Completing the square for a hindered plane rotor

(a) A plane rotor has H = −d²/dθ² + V with V = −(1/2) cos θ − cos 2θ − (1/2) cos 3θ, on 2π-periodic functions and in units of its rotational constant. E₀ is its lowest energy. Bound E₀ from below by factorizing H, and from above by a trial state.
(b) As in (a), with V = −(1/2) cos θ − 2 cos 2θ − (1/2) cos 3θ.
(c) As in (a), with V = −(1/2) cos θ − 9 cos 2θ − (1/2) cos 3θ.

Bounds are rounded outwards (lower ones down, upper ones up). Gaps, and the percentages by which bounds miss, come from the rounded numbers as printed.

(a) The ground state has no node, so work among states even in θ. With c = cos θ ∈ [−1, 1], V = −2c³ − 2c² + c + 1.

For real W(θ), integrating ‖ψ′ + Wψ‖² by parts gives H = A†A + U, with A = d/dθ + W and U = V + W′ − W². As A†A ≥ 0, E₀ ≥ inf U, and a number lies under U if the difference can be written with no negative term.

With W = ac sin θ, U = a²c⁴ − 2c³ + (−a² + 2a − 2)c² + c + 1 − a, and inf U is largest near a = 1.29. For W = (4c/3) sin θ,
  W′ = 8c²/3 − 4/3 and W² = 16c²/9 − 16c⁴/9
  U = 16c⁴/9 − 2c³ − 10c²/9 + c − 1/3
  U + 4/5 = 16c⁴/9 − 2c³ − 10c²/9 + c + 7/15 = (16/9)(c² − 9c/16 − 1/2)² + 5c²/48 + 1/45 ≥ 0
so E₀ ≥ −4/5 = −0.8.

With W = (bc + a) sin θ, U = b²c⁴ + (2ab − 2)c³ + (a² − b² + 2b − 2)c² + (−2ab + a + 1)c − a² − b + 1, and inf U is largest near a = 0.500 and b = 1.00. For W = (c + 1/2) sin θ,
  W′ = 2c² + c/2 − 1 and W² = −c⁴ − c³ + 3c²/4 + c + 1/4
  U = c⁴ − c³ − 3c²/4 + c/2 − 1/4
  U + 1/2 = c⁴ − c³ − 3c²/4 + c/2 + 1/4 = (1 − c)²(c + 1/2)² ≥ 0
so E₀ ≥ −1/2 = −0.5.

Upper bound. The mean energy of any trial state is at least E₀. Take ψ = 1 + c, so that ψ′ = −sin θ. Averaging over the normalized measure, ⟨cⁿ⁺²⟩/⟨cⁿ⟩ = (n + 1)/(n + 2) and odd moments vanish, so ⟨c²⟩ = 1/2 and ⟨c⁴⟩ = 3/8. Then
  norm = ⟨c² + 2c + 1⟩ = 1/2 + 1 = 3/2
  kinetic = ⟨−c² + 1⟩ = −1/2 + 1 = 1/2
  potential = ⟨−2c⁵ − 6c⁴ − 5c³ + c² + 3c + 1⟩ = −9/4 + 1/2 + 1 = −3/4
and E₀ ≤ (1/2 − 3/4)/(3/2) = −1/6 < −0.166.

A more flexible state does better. Take ψ = 1 + c + c², so that ψ′ = (−2c − 1) sin θ. With ⟨c⁶⟩ = 5/16 as well,
  norm = ⟨c⁴ + 2c³ + 3c² + 2c + 1⟩ = 3/8 + 3/2 + 1 = 23/8
  kinetic = ⟨−4c⁴ − 4c³ + 3c² + 4c + 1⟩ = −3/2 + 3/2 + 1 = 1
  potential = ⟨−2c⁷ − 6c⁶ − 9c⁵ − 7c⁴ − c³ + 3c² + 3c + 1⟩ = −15/8 − 21/8 + 3/2 + 1 = −2
and E₀ ≤ (1 − 2)/(23/8) = −8/23 < −0.347.

So −0.500 ≤ E₀ ≤ −0.347, a gap of 9.5% of the zero-point energy (1.61). Numerically (uncertified) E₀ ≈ −0.3934. On the same scale the lower bounds −0.800 and −0.500 miss it by 25% and 6.6%, and the upper bounds −0.166 and −0.347 by 14% and 2.9%. In the numerical state, and for the last W, ⟨A†A⟩ makes up 16% of E₀ + 1/2 and ⟨U + 1/2⟩ the other 84%.

(b) With c = cos θ ∈ [−1, 1], V = −2c³ − 4c² + c + 2.

With W = ac sin θ, U = a²c⁴ − 2c³ + (−a² + 2a − 4)c² + c + 2 − a, and inf U is largest near a = 1.93. For W = (9c/5) sin θ,
  W′ = 18c²/5 − 9/5 and W² = 81c²/25 − 81c⁴/25
  U = 81c⁴/25 − 2c³ − 91c²/25 + c + 1/5
  U + 49/40 = 81c⁴/25 − 2c³ − 91c²/25 + c + 57/40 = (81/25)(c² − 25c/81 − 5/8)² + (5/51)(c − 51/40)² + 457c²/137700 ≥ 0
so E₀ ≥ −49/40 = −1.225.

With W = (bc + a) sin θ, U = b²c⁴ + (2ab − 2)c³ + (a² − b² + 2b − 4)c² + (−2ab + a + 1)c − a² − b + 2, and inf U is largest near a = 1.02 and b = 1.06. For W = (16c/15 + 1) sin θ,
  W′ = 32c²/15 + c − 16/15 and W² = −256c⁴/225 − 32c³/15 + 31c²/225 + 32c/15 + 1
  U = 256c⁴/225 + 2c³/15 − 451c²/225 − 2c/15 − 1/15
  U + 39/40 = (256/225)(c² + 15c/256 − 7/8)² + (1 − c)(331c/19200 + 217/6400) + 191/57600 ≥ 0
so E₀ ≥ −39/40 = −0.975.

Upper bound. Take ψ = 1 + 2c, so that ψ′ = −2 sin θ. Averaging over the normalized measure, ⟨cⁿ⁺²⟩/⟨cⁿ⟩ = (n + 1)/(n + 2) and odd moments vanish, so ⟨c²⟩ = 1/2 and ⟨c⁴⟩ = 3/8. Then
  norm = ⟨4c² + 4c + 1⟩ = 2 + 1 = 3
  kinetic = ⟨−4c² + 4⟩ = −2 + 4 = 2
  potential = ⟨−8c⁵ − 24c⁴ − 14c³ + 8c² + 9c + 2⟩ = −9 + 4 + 2 = −3
and E₀ ≤ (2 − 3)/3 = −1/3 < −0.333.

A more flexible state does better. Take ψ = 1 + 2c + 2c², so that ψ′ = (−4c − 2) sin θ. With ⟨c⁶⟩ = 5/16 as well,
  norm = ⟨4c⁴ + 8c³ + 8c² + 4c + 1⟩ = 3/2 + 4 + 1 = 13/2
  kinetic = ⟨−16c⁴ − 16c³ + 12c² + 16c + 4⟩ = −6 + 6 + 4 = 4
  potential = ⟨−8c⁷ − 32c⁶ − 44c⁵ − 24c⁴ + 6c³ + 16c² + 9c + 2⟩ = −10 − 9 + 8 + 2 = −9
and E₀ ≤ (4 − 9)/(13/2) = −10/13 < −0.769.

So −0.975 ≤ E₀ ≤ −0.769, a gap of 9.7% of the zero-point energy (2.13). Numerically (uncertified) E₀ ≈ −0.8684. On the same scale the lower bounds −1.225 and −0.975 miss it by 17% and 5.0%, and the upper bounds −0.333 and −0.769 by 25% and 4.7%. In the numerical state, and for the last W, ⟨A†A⟩ makes up 8% of E₀ + 39/40 and ⟨U + 39/40⟩ the other 92%.

(c) With c = cos θ ∈ [−1, 1], V = −2c³ − 18c² + c + 9.

With W = ac sin θ, U = a²c⁴ − 2c³ + (−a² + 2a − 18)c² + c + 9 − a, and inf U is largest near a = 3.98. For W = (33c/8) sin θ,
  W′ = 33c²/4 − 33/8 and W² = 1089c²/64 − 1089c⁴/64
  U = 1089c⁴/64 − 2c³ − 1713c²/64 + c + 39/8
  U + 156/25 = (1089/64)(c² − 64c/1089 − 4/5)² + (2/5)(c − 3/4)² + 211c²/348480 ≥ 0
so E₀ ≥ −156/25 = −6.24.

Upper bound. Take ψ = 1 + 14c, so that ψ′ = −14 sin θ. Averaging over the normalized measure, ⟨cⁿ⁺²⟩/⟨cⁿ⟩ = (n + 1)/(n + 2) and odd moments vanish, so ⟨c²⟩ = 1/2 and ⟨c⁴⟩ = 3/8. Then
  norm = ⟨196c² + 28c + 1⟩ = 98 + 1 = 99
  kinetic = ⟨−196c² + 196⟩ = −98 + 196 = 98
  potential = ⟨−392c⁵ − 3584c⁴ − 310c³ + 1774c² + 253c + 9⟩ = −1344 + 887 + 9 = −448
and E₀ ≤ (98 − 448)/99 = −350/99 < −3.53.

A more flexible state does better. Take ψ = 1 − 14c − 40c², so that ψ′ = (80c + 14) sin θ. With ⟨c⁶⟩ = 5/16 as well,
  norm = ⟨1600c⁴ + 1120c³ + 116c² − 28c + 1⟩ = 600 + 58 + 1 = 659
  kinetic = ⟨−6400c⁴ − 2240c³ + 6204c² + 2240c + 196⟩ = −2400 + 3102 + 196 = 898
  potential = ⟨−3200c⁷ − 31040c⁶ − 18792c⁵ + 13488c⁴ + 10698c³ + 998c² − 251c + 9⟩ = −9700 + 5058 + 499 + 9 = −4134
and E₀ ≤ (898 − 4134)/659 = −3236/659 < −4.91.

So −6.24 ≤ E₀ ≤ −4.91, a gap of 31% of the zero-point energy (4.23). Numerically (uncertified) E₀ ≈ −5.772. On the same scale the lower bound misses it by 11%, and the upper bounds −3.53 and −4.91 by 53% and 20%. In the numerical state, ⟨A†A⟩ makes up 21% of E₀ + 156/25 and ⟨U + 156/25⟩ the other 79%.